A moment hierarchy for spins 1/2 on a polyhedron of 12 quadrilaterals and 6 pentagons

All 23 sites have spin s = 1/2. H = Σ J Sᵢ·Sⱼ over 39 bonds:
J = 1 on the path 1–2–…–23, 1–8, 1–20, 2–6, 3–20, 4–13, 4–23, 5–12, 7–12, 8–19, 9–12, 10–18, 11–16, 12–15, 14–22, 16–21, 17–20, 20–23
It has 8,388,608 states and 12 site symmetries. Enclose its ground-state energy E₀.

Bounds are rounded outwards (lower ones down, upper ones up). Gaps and percentages come from the printed bounds.

Luttinger–Tisza. As a matrix, J + diag(μ) ⪰ 0 for μ = 2.77 on {1,3,5,7,9,11,13,15,17,19,21,23}, 2.13 on {2,6,10,14,18,22}, 3.54 on {4,8,16} and 6 on {12,20}. Then H + ½Σ μSᵢ² is a sum of squares, and E₀ ≥ −½Σ μ s(s+1) = −½(12×2.77×0.75 + 6×2.13×0.75 + 3×3.54×0.75 + 2×6×0.75) ≥ −25.740. With s² instead, unentangled states have ⟨H⟩ ≥ −8.580.

Or split H into solvable pieces and their symmetry images, and add up the minima. S(A) sums the spins on the sites A:
  S₁₂·S(5,7,9,11,13,15) ≥ −(1/2)×(3 + 1) = −2; likewise S₂₀·S(1,3,17,19,21,23)
  S₄·S(3,5,13,23) ≥ −(1/2)×(2 + 1) = −1.5; likewise S₈·S(1,7,9,19) and S₁₆·S(11,15,17,21)
  0.5 S₂·S(1,3,6) ≥ −0.5×(1/2)×(3/2 + 1) = −0.625 [6 images]
  0.5 S₂·S(1,3) ≥ −0.5×(1/2)×(1 + 1) = −0.5; likewise S₆·S(5,7), S₁₀·S(9,11), S₁₄·S(13,15), S₁₈·S(17,19) and S₂₂·S(21,23)
Pairs in several pieces get their full J: 2×0.5 = 1 on 1–2, 2–6 (and pairs equivalent by symmetry). So E₀ ≥ −2×2 − 3×1.5 − 6×0.625 − 6×0.5 = −15.25. Luttinger–Tisza's optimum would make S₁₂·S(5,7,9,11,13,15) ≈ −4.5, below its minimum.

Singlets on 1–2, 4–13, 5–12, 6–7, 8–9, 10–11, 14–15, 16–17, 18–19, 20–21, 22–23 give E₀ ≤ −11×0.75 = −8.25.

Matrix-product states of spin 1/2 keeping 10, 30, 100 and 300 multiplets (7 s) certify E₀ ≤ −12.545, −12.836, −12.885 and −12.887. From below, minimize ⟨H⟩ over moments that obey ⟨O†O⟩ ≥ 0 for O in a growing span of operators, and two commutator conditions that any ground state meets. Quadratics are Sᵢ·Sⱼ, Sᵢ×Sⱼ and the symmetric traceless tensors SᵢᵃSⱼᵇ. Gaps are relative to the best trial energy, −12.887:
  the identity and the 23 spins, which is Luttinger–Tisza with the best μ (30 moments, <0.1 s): E₀ ≥ −25.737, gap 99.7%
  + quadratics on the 39 bonds (211 moments, 0.1 s): E₀ ≥ −13.961, gap 8.3%
  + quadratics on 117 pairs within distance 2 (1306 moments, 2 s): E₀ ≥ −13.551, gap 5.2%
  + ⟨[H, Sᵢ·Sⱼ×Sₖ]⟩ = 0 on connected sites (1306 moments, 2 s): E₀ ≥ −13.547, gap 5.1%
  + ⟨[O†, [H, O]]⟩ ≥ 0 on bonds (1306 moments, 2 s): E₀ ≥ −13.514, gap 4.9%
So −0.5876 ≤ E₀/23 ≤ −0.5603. Entanglement gains at least −8.58 + 12.887 = 4.307, and the enclosure's width, 0.627, is 15% of that.

The quadratics gain 12.186 in reaching −13.551. That bound falls to −13.642 (under 1% of the gain lost) without Sᵢ·Sⱼ, falls to −13.889 (3% of the gain lost) without Sᵢ×Sⱼ and falls to −13.560 (under 1% of the gain lost) without the tensors.

Uncertified mean ⟨Sᵢ·Sⱼ⟩ in the last relaxation (trial state in brackets), for 87 of the 253 pairs:
  distance 1: −0.454 (−0.466) on 12 pairs like 1–2, −0.331 (−0.308) on 12 pairs like 1–8, −0.309 (−0.298) on 12 pairs like 1–20, −0.130 (−0.008) on 3 pairs like 2–6
  distance 2: 0.228 (0.229) on 6 pairs like 1–3, −0.001 (−0.043) on 12 pairs like 1–6, 0.090 (0.093) on 6 pairs like 1–7
  distance 3: −0.166 (−0.168) on 12 pairs like 1–4
  distance 4: 0.102 (0.099) on 12 pairs like 1–11
The pieces' gap of 18% arises as the trial state's unrounded correlations give S₁₂·S(5,7,9,11,13,15) ≈ −1.79 against −2, S₄·S(3,5,13,23) ≈ −1.23 against −1.5, 0.5 S₂·S(1,3,6) ≈ −0.47 against −0.625 and 0.5 S₂·S(1,3) ≈ −0.47 against −0.5.

With ⟨H⟩ at most the trial energy, quadratics and commutators certify that in any ground state ⟨Sᵢ·Sⱼ⟩, averaged over the 3 pairs like 2–6, is in [−0.455, 0.144], which leaves its sign open. Likewise S(S+1) ≤ 9.5, so the total spin is at most 5/2.